Ising model on the Lieb lattice: how to share the energy among clusters

The infinite Lieb lattice consists of the integer points (x, y) with no odd coordinate (type A) or one (type B), with metric R² = x² + y². Each site has a spin σ = ±1, and H = Σ J σᵢσⱼ − Σ h σᵢ, counting each pair once, with couplings labelled by symmetry class.

class | R² | example | pairs per site
1 | 1 | (0,0) to (1,0), A–B | 4/3
2 | 2 | (1,0) to (0,1), B–B | 4/3

Bound the ground-state energy per site, E₀, for (J₁, J₂, h) = (3, 2, 1), (6, 3, 7) and (−20, 7, 9).

With spatial averages M = ⟨σ⟩ and C = ⟨σᵢσⱼ⟩, the energy per site is E = (4/3)J₁C₁ + (4/3)J₂C₂ − (1/3)hM_A − (2/3)hM_B. If a cluster's energy ε averages to E over its symmetry images, then E₀ ≥ min ε. Equal shares divide each coefficient by the number of such terms in the cluster. Optimized shares, from a linear program, move weight between terms that are congruent under the lattice's symmetries. Consistent marginals also allow differences of congruent products that are not in H, which average to zero too. Every bound is checked exactly on all states. The clusters need not be nested, and a site's letter also stands for its value.

sites | cluster | terms in M_A, M_B, C₁, C₂ | states up to symmetry
5 | a (0,−1), b (−1,0), c (0,0), d (1,0), e (0,1) | 1, 4, 4, 4 | 12
6 | a (0,0), b (1,0), c (0,1), d (2,1), e (1,2), f (2,2) | 2, 4, 4, 4 | 24
8 | a (0,0), b (1,0), c (2,0), d (0,1), e (2,1), f (0,2), g (1,2), k (2,2) | 4, 4, 8, 4 | 51
9 | a (0,−1), b (2,−1), c (−1,0), d (0,0), e (1,0), f (2,0), g (3,0), k (0,1), l (2,1) | 2, 7, 8, 8 | 176
11 | a (1,−2), b (0,−1), c (2,−1), d (−1,0), e (0,0), f (1,0), g (2,0), k (3,0), l (0,1), m (2,1), o (1,2) | 2, 9, 8, 12 | 624

The 5-site cluster can be checked by hand. The table below lists its states up to symmetry, with their sums of the terms in M_A, M_B, C₁, C₂, and their energies.
For (3, 2, 1), equal shares for (M_A, M_B, C₁, C₂) are (−1/3, −1/6, 1, 2/3), which gives ε₁ ≥ −3.
For (6, 3, 7), equal shares are (−7/3, −7/6, 2, 1), which gives ε₂ ≥ −19/3.
For (−20, 7, 9), equal shares are (−3, −3/2, −20/3, 7/3), which gives ε₃ ≥ −79/3.

abcde | sums of its terms | 6ε₁ | 6ε₂ | 6ε₃
+++++ | 1, 4, 4, 4 | 34 | 30 | −158
++++− | 1, 2, 2, 0 | 8 | −4 | −116
+++−− | 1, 0, 0, 0 | −2 | −14 | −18
++−++ | −1, 4, −4, 4 | −10 | −38 | 198
++−+− | −1, 2, −2, 0 | −12 | −24 | 80
++−−− | −1, 0, 0, 0 | 2 | 14 | 18
+−+−+ | 1, 0, 0, −4 | −18 | −38 | −74
+−+−− | 1, −2, −2, 0 | −12 | −24 | 80
+−−−+ | −1, 0, 0, −4 | −14 | −10 | −38
+−−−− | −1, −2, 2, 0 | 16 | 52 | −44
−−+−− | 1, −4, −4, 4 | −6 | −10 | 234
−−−−− | −1, −4, 4, 4 | 46 | 114 | −50

For (3, 2, 1), take σ = −1 only where y ≡ 1 mod 2 (3-site cell). Its moments (M_A, M_B, C₁, C₂) are (1, 0, 0, −1), so E₀ ≤ −3. The table gives a lowest state of each cluster under equal shares, and its lower bounds. Gaps, in brackets, are relative to the ordering energy (a uniformly random configuration’s energy minus this one’s), 3. Consistent marginals gain nothing over optimized shares on these clusters. An entry “same” repeats the bound to its left.

sites | lowest state | equal | optimized
5 | +−+−+ | −3 | same
6 | +−−++− | −4 (33%) | −3
8 | +++−−+++ | −3 | same
9 | ++−+−+−++ | −65/21 (3.2%) | −3
11 | +−−++−++−−+ | −85/27 (4.9%) | −3

So E₀ = −3. On 6 sites equal shares pick +−−++−, which, averaged over the cluster's symmetries, gives ⟨bd⟩ = −1 but ⟨bc⟩ = 1, although these are congruent.

For (6, 3, 7), take the structure found for (3, 2, 1). Its moments are (1, 0, 0, −1), so E₀ ≤ −19/3. Gaps, in brackets, are relative to the ordering energy, 19/3. Consistent marginals gain nothing over optimized shares on these clusters.

sites | lowest state | equal | optimized
5 | ++−++ | −19/3 | same
6 | +−−++− | −8 (26%) | −19/3
8 | +++−−+++ | −19/3 | same
9 | ++−+−+−++ | −7 (11%) | −19/3
11 | +−−++−++−−+ | −193/27 (13%) | −19/3

So E₀ = −19/3.

For (−20, 7, 9), take σ = +1 everywhere. Its moments are (1, 1, 1, 1), so E₀ ≤ −79/3. Gaps, in brackets, are relative to the ordering energy, 79/3. Consistent marginals gain nothing over optimized shares on these clusters.

sites | lowest state | equal | optimized
5 | +++++ | −79/3 | same
6 | +++−−− | −80/3 (1.3%) | −79/3
8 | ++++++++ | −79/3 | same
9 | +++++++++ | −79/3 | same
11 | −+++++++++− | −269/9 (14%) | −79/3

So E₀ = −79/3.

The linear programs for the two largest clusters took 0.07 s on 9 sites and 0.3 s on 11 sites.